The electric field gradient at N in HNSi from density matrices under an energy cap

HNSi is linear, in the order H–N–Si along z. It has N–H = 1.01 Å and N–Si = 1.56 Å. Ĥ is the Coulomb Hamiltonian of 10 electrons (12 more are frozen) in 9 orbitals: 5σ² 6σ² 7σ² 2π⁴ of Hartree–Fock (RHF) in cc-pVDZ, and the 4 virtual combinations closest to the STO-3G space. Its rounded integrals define a finite-basis problem, not the continuum one. Energies are in mEh, with totals counted from E(RHF) = −343.935 Eh. The Fock levels are 5σ −1073 (68% on N), 6σ −697 (54% on N), 7σ −416 (88% on Si), 2π −394 (77% on N), 3π 215 (77% on Si), 8σ 472 (41% on Si) and 9σ 761 (38% on N). Percentages are uncertified weights of orbitals on atoms and, below, of vectors in excitations i → a of the RHF determinant (only the largest are listed).

ψ is the lowest of 1436 ¹A₁ states (in C₂v), and A is the electric field gradient at N, Σq(3z² − r²)/r⁵ over all other charges q, about that nucleus (in a.u.). Operators are projected on these states. Enclose ⟨A⟩ in ψ by semidefinite programs over the 570 elements of the one- and two-electron density matrices, given the electron number N, the spin S and an upper bound U on the energy. Bounds are rounded outwards. Widths are taken from the printed bounds; other table entries, intermediate steps and diagnostics use unrounded values.

The one-electron matrix of A has the rounded eigenvalues −4.01, −0.2, −0.12, −0.03 (×2), −0.02, 0.08, 1.11 (×2), and the nuclei and frozen electrons add 0.60. Filling the unrounded ones from either end with 5 pairs gives A₋ = −8.2 ≤ A ≤ A₊ = 5.2. Shell by shell, RHF gives 0.597 (nuclei and frozen electrons) − 2×0.089 (5σ) − 2×1.217 (6σ) − 2×0.224 (7σ) + 4×0.663 (2π) ≈ 0.19. Every state has ⟨O†O⟩ ≥ 0 for O ~ aa (D), a†a† (Q) and a†a (G), and ⟨O†O + OO†⟩ ≥ 0 for aaa (T1) and a†aa (T2). For O ~ a†a that keep its spin and spatial symmetry, the eigenstate ψ also obeys 12 Brillouin equations ⟨[Ĥ, O]⟩ = 0 (B) and, being the lowest, stability, ⟨[O†, [Ĥ, O]]⟩ ≥ 0 (St). So ⟨A⟩ lies between the extremes of A over all density matrices that pass these tests and have ⟨Ĥ⟩ ≤ U; no gap is needed. With U = −104.25, from full CI, verified dual solutions give these intervals, whose widths are in units of 0.178, the distance from RHF's 0.188 to the uncertified true 0.010:
conditions | largest block | seconds | energy ≥ | ⟨A⟩ | width
D and occupations ≤ 2 | 21 | 0.90 | −4611 | [−8.2, 5.2] | 75
DQ | 21 | 1.1 | −1081 | [−5.9, 3.1] | 51
DQG | 33 | 2.7 | −124 | [−0.9, 0.9] | 10
DQG + B | 33 | 2.4 | −124 | [−0.26, 0.25] | 2.9
DQG + T1 + T2 | 245 | 110 | −104.84 | [−0.14, 0.16] | 1.7
DQG + T1 + T2 + B | 245 | 100 | −104.84 | [−0.031, 0.046] | 0.43

B removes 72% of the DQG width. It cannot raise the energy bound, since the relaxed set is closed under orbital rotations. T1 and T2 take the distance from that bound to U from 19.75 to 0.59, for which a square-root law predicts a width of 1.8×√(0.59/19.75) ≈ 0.31; it is 0.3. Keeping occupations between 0 and 2, DQG + B gives [−0.30, 0.28] without D, [−0.45, 0.41] without Q and [−5.3, 2.8] without G.

On states of this N and S, with the squares O†O sorted by O's spin, the DQG certificates read, with rounded multipliers, A + 0.9 ⪰ 0.0221(U − Ĥ) + squares, whose mean in ψ includes 59% from singlet G, 14% from singlet Q and 13% from triplet G; and 0.9 − A ⪰ 0.0206(U − Ĥ) + squares, whose mean in ψ includes 59% from singlet G, 18% from triplet G and 14% from singlet Q. DQG's extreme one-electron density matrices (uncertified) differ most in:
element | of A | at the minimum | in ψ | at the maximum
6σ–9σ | 1.66 | −0.146 | −0.007 | 0.141
2π–3π | 0.55 | −0.143 | −0.047 | 0.057
7σ–9σ | 0.72 | −0.097 | −0.016 | 0.066
7σ–8σ | 0.04 | 0.055 | 0.038 | 0.028
The minimum has |⟨[Ĥ, O]⟩| = 300 for the rotation of 6σ into 9σ, and a violated doublet T2 condition, led by a†(7σ) a(7σ) a(3π). The maximum has |⟨[Ĥ, O]⟩| = 290 for the rotation of 6σ into 9σ, and a violated doublet T2 condition, led by a†(7σ) a(7σ) a(3π).

Looser caps give these intervals, beside the extremes over genuine states under the same cap:
cap U | all ¹A₁ states (uncertified) | DQG | DQG + B | DQG + B + St
none | – | [−8.2, 5.2] | [−8.0, 4.9] | [−8.0, 4.8]
0 (RHF) | [−2.0, 1.9] | [−2.2, 2.1] | [−0.9, 0.9] | [−0.9, 0.9]
−95.0 (CISD) | [−0.6, 0.6] | [−1.1, 1.1] | [−0.33, 0.31] | [−0.33, 0.31]
−104.25 (full CI) | [−0.006, 0.025] | [−0.9, 0.9] | [−0.26, 0.25] | [−0.26, 0.25]

Under the RHF and CISD caps, DQG + B gives a narrower interval than perfect knowledge of which density matrices belong to states would. The RHF value, 0.1876, is first excluded by DQG + T1 + T2, and DQG + T1 + T2 + B proves that correlation in this space lowers ⟨A⟩ by 0.141 to 0.219 a.u. The sign of ⟨A⟩ is left open.